Quantum Max Cut on a graph with 6 vertices and 8 edges, with weights

On 6 qubits, hᵢⱼ = (1 − SWAPᵢⱼ)/2 projects on a singlet. Bound the top eigenvalue λ of Σ w hᵢⱼ over the 8 edges:
w = 3 on 4–5
w = 2 on 1–2, 3–4, 4–6, 5–6
w = 1 on 1–3, 2–3, 2–4

Bounds are rounded outwards (lower ones down, upper ones up). Percentages come from the printed bounds, and the share of λ that the matching achieves is rounded down.

Any state's score bounds λ from below. A maximum cut, {1,4,6} | {2,3,5}, misses 2–3, 4–6, and scores 11/2 as a product state. Singlets on the matching 1–2, 3–4, 5–6 leave 1/4 on the other edges, and score 6 + 8/4 = 8.

From above, a star of d edges has Σh ≤ (d+1)/2, so the positive parts of 2⟨h⟩ − 1 form a fractional matching. Its dual, yᵢ + yⱼ ≥ w with y = 2 on {4,5} and 1 on {1,2} (0 elsewhere), gives λ ≤ (14 + 6)/2 = 10.

Squares of Hermitian operators are nonnegative, and expand by h² = h and {hᵢⱼ, hᵢₖ} = (hᵢⱼ + hᵢₖ − hⱼₖ)/2.
  (1 − 2h₁₃ − 3h₂₃)² = 1 + 3h₁₃ + 6h₂₃ − 3h₁₂, weight 15
  (9 − 3(h₂₄ + h₄₅) − 7h₃₄)² = 81 − 30(h₂₄ + h₄₅) − 56h₃₄ − 10.5(h₂₃ + h₃₅) − 4.5h₂₅, weight 2
  (10 − 3(h₂₄ + h₄₅) − 8h₃₄)² = 100 − 34.5(h₂₄ + h₄₅) − 72h₃₄ − 12(h₂₃ + h₃₅) − 4.5h₂₅, weight 2
  (3 − 2(h₁₂ + h₁₃ + h₂₃))² = 9 − 6(h₁₂ + h₁₃ + h₂₃), weight 29
  (3 − 2(h₄₅ + h₄₆ + h₅₆))² = 9 − 6(h₄₅ + h₄₆ + h₅₆), weight 43
The weighted sum is ≥ 0, with constant 15×1 + 2×81 + 2×100 + 29×9 + 43×9 = 1025. Dropping non-edges, each coefficient of −h should reach 129w:
  1–2: 15×3 + 29×6 = 219, short by 39
  1–3: −15×3 + 29×6 = 129
  2–3: −15×6 + 2×10.5 + 2×12 + 29×6 = 129
  2–4: 2×30 + 2×34.5 = 129
  3–4: 2×56 + 2×72 = 256, short by 2
  4–5: 2×30 + 2×34.5 + 43×6 = 387
  4–6: 43×6 = 258
  5–6: 43×6 = 258
Since h ≤ 1, λ ≤ (1025 + 41)/129 < 8.2636.

Diagonalization certifies 8.18398 ≤ λ ≤ 8.18399. Measured from the lower end, the stars are 22% off and these squares 0.97%. At level k of a hierarchy, a semidefinite program finds the best sum of squares of degree-k polynomials in Paulis or swaps:
  Pauli level 1 (15 moments): λ ≤ 10.0001, 22% off
  swap level 1 (60 moments): λ ≤ 8.18418, 0.0024% off
  Pauli level 2 (60 moments): λ ≤ 8.18399, <0.001% off
  swap level 2 (75 moments, 0.3 s): λ ≤ 8.18399, <0.001% off

Total spin 3 scores 0. For each lower total spin S, the top eigenvalue, and its bound from swap level 1 with ⟨hS²⟩ = S(S+1)⟨h⟩ imposed:
  S = 2, irrep [5,1], dimension 6 − 1 = 5: 5.253; bound 5.254
  S = 1, irrep [4,2], dimension 15 − 6 = 9: 7.592; bound 7.597
  S = 0, irrep [3,3], dimension 20 − 15 = 5: x/2 ≈ 8.184, where x⁴ − 43x³ + 651x² − 4001x + 7864 = 0; bound 8.184
Only S = 0 has a bound reaching λ.

By the printed squares alone, the matching achieves 8/8.2636 ≥ 96.8% of λ.